CH₃ torsion in 3-methyloxetane: the A–E splitting

The CH₃ group of 3-methyloxetane (SMILES CC1COC1) turns about its C–C bond. In cm⁻¹, on 2π-periodic functions,

H = −5.59 d²/dφ² + V, V = 1091(1 − cos 3φ)/2 + 5(1 − cos 6φ)/2.

V was fitted to MP2/def2-TZVP energies along a relaxed scan, and F = 5.59 comes from the reduced moment of inertia; the rounded numbers define H.

H mixes the waves exp(imφ) only within a class of m modulo 3. Let E_A and E_E be the lowest levels for m ≡ 0 and m ≡ 1, and bound δ = E_E − E_A. All claims are about this model, not about experiment.

Bounds, including derived ones, are rounded outwards (lower ones down, upper ones up). Widths, ratios and the difference of two Ritz values come from the printed numbers.

With c = cos 3φ, V = 550.5 − 545.5c − 5c² ≥ 0. The positive function exp(bc) has local energy Hψ/ψ = V + 50.31(bc − b²(1 − c²)). At b = 2.2 that is 306.9996 − 434.818c + 238.5004c², least at c = 0.912, so by Barta's inequality both levels are at least 108.81.

In plane waves the diagonal is 5.59m² + 548, and m is coupled to m ± 3 by −272.75 and to m ± 6 by −1.25. For E_E keep the 5 waves m = −5, −2, 1, 4, 7, whose diagonal entries are 687.75, 570.36, 553.59, 637.44, 821.91. The lowest eigenvector of this block is about (0.273, 0.558, 0.633, 0.430, 0.170), and gives E_E ≤ 126.8.

Since V ≥ 0 and E_E ≤ 126.8, on the omitted waves H − E_E is at least the diagonal matrix 5.59m² − 126.8, which is 230.96 at m = −8, 432.2 at m = 10, 549.59 at m = −11 and 817.91 at m = 13, and larger beyond. Eliminating them (a Schur complement) therefore takes at most Σₘ H_am H_mb/(5.59m² − 126.8) from the block, as a matrix in a and b. The corners lose 272.75²/230.96 + 1.25²/549.59 = 322.10 at m = −5 and 272.75²/432.2 + 1.25²/817.91 = 172.13 at m = 7; the off-diagonal entries beside them lose 1.48 and 0.789, and the diagonal loses 0.00677 at m = −2 and 0.00362 at m = 4. With 71.6 subtracted from its diagonal, the lowered block has the positive pivots 294.0, 243.0, 173.2, 131.9, 2.9. So E_E ≥ 71.6.

Keeping more waves of least |m| in each class gives (fewer than 3 do not bound δ, and are left out):

waves | E_A | E_E | δ | width/final δ | time
3 | [−4353, 187] | ≤ 190.4 | no bound | – | 4 ms
5 | [93.2, 124.9] | [71.6, 126.8] | [−54, 34] | 4900000 | 20 ms
7 | [114.1, 115.7] | [113.6, 116.0] | [−2.1, 1.9] | 220000 | 30 ms
9 | [114.797, 114.847] | [114.781, 114.870] | [−0.07, 0.08] | 8300 | 40 ms
11 | [114.81274, 114.81370] | [114.8124, 114.8145] | [−0.0013, 0.0018] | 170 | 60 ms
13 | [114.812970, 114.812982] | [114.812985, 114.813013] | [0.3×10⁻⁵, 4.3×10⁻⁵] | 2.2 | 90 ms
15 | [114.812972498, 114.812972583] | [114.81299052, 114.81299077] | [1.793×10⁻⁵, 1.828×10⁻⁵] | 0.019 | 100 ms
17 | [114.81297251099, 114.81297251141] | [114.8129905653, 114.8129905667] | [1.80538×10⁻⁵, 1.80558×10⁻⁵] | 0.00011 | 100 ms

With 3 waves the omitted floor, 139.75 at |m| = 5, is not above the rounded upper bound 190.4, so E_E has no Schur bound. Barta's bound misses E_A by 6.0, or 330000 times δ, and the Schur bound overtakes it with 7 waves. The two levels' brackets separate with 13 waves. The difference of two Ritz values is no bound: with 11 waves it is 0.00080. For 3-methyloxetane the splitting is 541.23 to 541.30 kHz, 3.23×10⁻⁶ of the free rotor's value 5.59 cm⁻¹.

Changing one thing at a time:

change | waves | E_A | δ | lower end/1.80538×10⁻⁵
CD₃ (F = 2.95) | 23 | [84.093, 84.094] | [1.374×10⁻⁸, 1.375×10⁻⁸] | 0.000761
CT₃ (F = 2.07) | 27 | [70.688, 70.689] | [8.667×10⁻¹¹, 8.669×10⁻¹¹] | 4.80×10⁻⁶
cos 6φ term dropped | 17 | [113.90, 113.91] | [1.87346×10⁻⁵, 1.87359×10⁻⁵] | 1.04
coefficient 1091 lowered to 930 | 17 | [105.87, 105.88] | [6.648×10⁻⁵, 6.649×10⁻⁵] | 3.68
coefficient 1091 raised to 1300 | 19 | [125.48, 125.49] | [3.762×10⁻⁶, 3.763×10⁻⁶] | 0.208

Without the term in cos 6φ H is Mathieu's operator with q = 1091/50.31 ≈ 21.6855. The deep-well formula 301.86·√(2/π)·q^(3/4)·exp(−4√q) gives 1.969×10⁻⁵, which is 1.05 times the certified 1.87346×10⁻⁵.

Gaps and ratios use the printed bounds unless stated. Intermediate decimals and uncertified values are each rounded from full precision. The final splitting is the row with 17 waves.